Blume–Capel model on the tetragonal lattice of chains, with J₁, J₂, J₃, h and D

The infinite tetragonal lattice of chains consists of the integer points (x, y, z), with metric R² = 3x² + 3y² + z². Each site has a spin S = 0 or ±1, and H = Σ J SᵢSⱼ + Σ D Sᵢ² − Σ h Sᵢ, counting each pair once, with couplings labelled by symmetry class.

class | R² | example | pairs per site
1 | 1 | (0,0,0) to (0,0,1) | 1
2 | 3 | (0,0,0) to (1,0,0) | 2
3 | 4 | (0,0,0) to (1,0,1), Δz = ±1 | 4

Bound the ground-state energy per site, E₀, for (J₁, J₂, J₃, h, D) = (2, 1, 1, 10, 1), (3, 2, 2, 16, 6), (6, 3, 1, 17, 8) and (−4, 1, 1, 3, 4).

With spatial averages M = ⟨S⟩, Q = ⟨S²⟩ and C = ⟨SᵢSⱼ⟩, the energy per site is E = J₁C₁ + 2J₂C₂ + 4J₃C₃ − hM + DQ. An inequality that holds in every state of a small cluster can be averaged over all the cluster's symmetry images. That makes it a linear constraint on these moments in any configuration, periodic or not. Below, a, b, c, … are the values on a cluster's sites, in order, and brackets give the classes of their pairs. Each step adds a constraint that the last optimum violates, and minimizes E again. The steps were picked from a wider search, with the final certificate known.

For (2, 1, 1, 10, 1), E = −10M + Q + 2C₁ + 2C₂ + 4C₃. Term by term, E ≥ −18 at the moments (M, Q, C₁, C₂, C₃) = (1, 0, −1, −1, −1).
On the site a (0,0,0), the integer N = a has ⟨N⟩ = M and ⟨N²⟩ = Q, so N(N−1) ≥ 0 gives L₁ = −M + Q ≥ 0. It was −1 at the last optimum; now linear programming gives E ≥ −17 at (1, 1, −1, −1, −1).
On (0,0,0), (1,0,1) [in class 3], (a+b−1)(a+b−2) ≥ 0 gives L₂ = 1 − 3M + Q + C₃ ≥ 0. It was −2; now E ≥ −31/3 at (1/3, 1, −1, −1, −1).
On (0,0,0), (1,0,0) [in class 2], (a+b)(a+b−1) ≥ 0 gives L₃ = −M + Q + C₂ ≥ 0. It was −1/3; now E ≥ −29/3 at (1/3, 1, −1, −2/3, −1).
On the sites of L₂, (a+b)(a+b−1) ≥ 0 gives L₄ = −M + Q + C₃ ≥ 0. It was −1/3; now E ≥ −9 at (1/2, 1, −1, −1/2, −1/2).
On (0,0,0), (0,0,1) [in class 1], (a+b)(a+b−1) ≥ 0 gives L₅ = −M + Q + C₁ ≥ 0. It was −1/2; now E ≥ −8 at (1/2, 1, −1/2, −1/2, −1/2).
On the sites of L₂, −a − b + ab ≥ −1 in all 3² states, so L₆ = 1 − 2M + C₃ ≥ 0. It was −1/2; now E ≥ −7 at (0, 1, −1, −1, −1).
On the rectangle a (0,0,0), b (1,0,0), c (0,0,1), d (1,0,1) [ac, bd in class 1; ab, cd in 2; ad, bc in 3], N = a+b+c+d has ⟨N⟩ = 4M and ⟨N²⟩ = 4Q + 4C₁ + 4C₂ + 4C₃, so (N−1)(N−2) ≥ 0 gives L₇ = 1 − 6M + 2Q + 2C₁ + 2C₂ + 2C₃ ≥ 0. It was −3; now E ≥ −4 at (1, 1, 0, 1/2, 1).
The certificate is E + 4 = 2L₆ + L₇ + (1 − Q), in which no term is negative. From above, a search of periodic cells suggests S = −1 where 2x + 2y + z ≡ 0 mod 4; otherwise S = +1 (4-site cell). Per cell SᵢSⱼ sums to 0 over 4, 0 over 8 and 0 over 16 pairs, and the moments are (1/2, 1, 0, 0, 0), so E₀ = −4.
Relative to the ordering energy (a uniformly random configuration’s energy minus this one’s), 2/3 + 4 = 14/3, the gap went 300%, 279%, 136%, 121%, 107%, 86%, 64%, 0, and dropping one constraint reopens it to 21% (L₆) or 64% (L₇). The simpler choice of S = +1 where x + y ≡ 0 mod 2; otherwise S = 0 (2-site cell) has moments (1/2, 1/2, 1/2, 0, 0), so the certificate's nonzero term is 1 − Q = 1/2, and it lies 1/2 above the lower bound.

For (3, 2, 2, 16, 6), E = −16M + 6Q + 3C₁ + 4C₂ + 8C₃. With L₁ to L₇, E ≥ −9/2 at (0, 1, 1/2, −1, −1).
On (0,0,0), (1,0,0), (0,0,1) [ac in 1; ab in 2; bc in 3], −a − 2b − c + 2b² + 2ab + ac + 2bc ≥ −1 in all 3³ states, so L₈ = 1 − 4M + 2Q + C₁ + 2C₂ + 2C₃ ≥ 0. It was −1/2; now E ≥ −4 at (1/4, 3/4, 1/2, −1/2, −1/2).
The certificate is E + 4 = 2L₄ + 2L₆ + L₇ + L₈. Take S = −1 at (0,0,0); S = 0 at (0,0,1); otherwise S = +1, with periods (0,0,2), (1,1,0), (1,−1,0) (4-site cell). Per cell SᵢSⱼ sums to 2 over 4, −4 over 8 and −8 over 16 pairs, which matches the optimum, so E₀ = −4.
Relative to the ordering energy, 4 + 4 = 8, the gap went 6.3%, 0, and dropping one constraint reopens it to 25% (L₄), 13% (L₆), 13% (L₇) or 6.3% (L₈). For general couplings the multipliers are (h + D − 2J₁ − 8J₃)/2 on L₃, D − 2J₂ on L₄, (h − 2J₁ − D)/2 on L₆, (2J₁ − 4J₂ − 8J₃ + h + D)/4 on L₇ and (4J₂ + 8J₃ − h − D)/2 on L₈. Varying J₂ alone, the proof holds for 3/2 ≤ J₂ ≤ 3. Below 3/2 the structure is beaten by S = +1 where z ≡ 0 mod 2; otherwise S = 0 (2-site cell), with moments (1/2, 1/2, 0, 1/2, 0). Above 3 it is beaten by S = −1 where x + y ≡ 0 mod 2; otherwise S = +1 (2-site cell), with moments (0, 1, 1, −1, −1).

For (6, 3, 1, 17, 8), E = −17M + 8Q + 6C₁ + 6C₂ + 4C₃. With L₁ to L₈, E ≥ −11/4 at (3/4, 3/4, 0, 0, 1).
On the sites of L₂, (a−b)(a−b−1) ≥ 0 gives L₉ = Q − C₃ ≥ 0. It was −1/4; now E ≥ −5/2 at (1/2, 1/2, 0, 0, 1/2).
The certificate is E + 5/2 = L₃ + L₅ + (5/2)L₇ + L₉. Take S = +1 where x + y + z ≡ 0 mod 2; otherwise S = 0 (2-site cell). Per cell SᵢSⱼ sums to 0 over 2, 0 over 4 and 4 over 8 pairs, which matches the optimum, so E₀ = −5/2.
Relative to the ordering energy, 16/3 + 5/2 = 47/6, the gap went 3.2%, 0, and dropping one constraint reopens it to 8.5% (L₃), 9.6% (L₅), 45% (L₇) or 3.2% (L₉). For general couplings the multipliers are 4J₃ + D − J₁ − 2J₂ on L₁, 2J₂ + 4J₃ − h + D on L₃, J₁ + 4J₃ − h + D on L₅, (h − 4J₃ − D)/2 on L₇ and h − 8J₃ − D on L₉. Varying h alone, the proof holds for 16 ≤ h ≤ 18.

For (−4, 1, 1, 3, 4), E = −3M + 4Q − 4C₁ + 2C₂ + 4C₃. With L₁ to L₉, E ≥ −7 at (−1, 0, 1, −1, −1).
On the sites of L₅, (a−b)(a−b−1) ≥ 0 gives L₁₀ = Q − C₁ ≥ 0. It was −1; now E ≥ −6 at (0, 1, 1, −1, −1).
The certificate is E + 6 = 2L₃ + L₄ + L₁₀ + 3(1 − C₁) + 3(1 + C₃). Take S = −1 where x + y ≡ 0 mod 2; otherwise S = +1 (2-site cell). Per cell SᵢSⱼ sums to 2 over 2, −4 over 4 and −8 over 8 pairs, which matches the optimum, so E₀ = −6.
Relative to the ordering energy, 8/3 + 6 = 26/3, the gap went 12%, 0, and dropping one constraint reopens it to 12% (L₁₀). Dropping just L₃ or L₄ costs nothing. As M = −L₄ + L₁₀ − (1 − C₁) + (1 + C₃), any configuration within ε of E₀ has −ε ≤ M ≤ ε.

The searches whose results were kept took 0.4 s.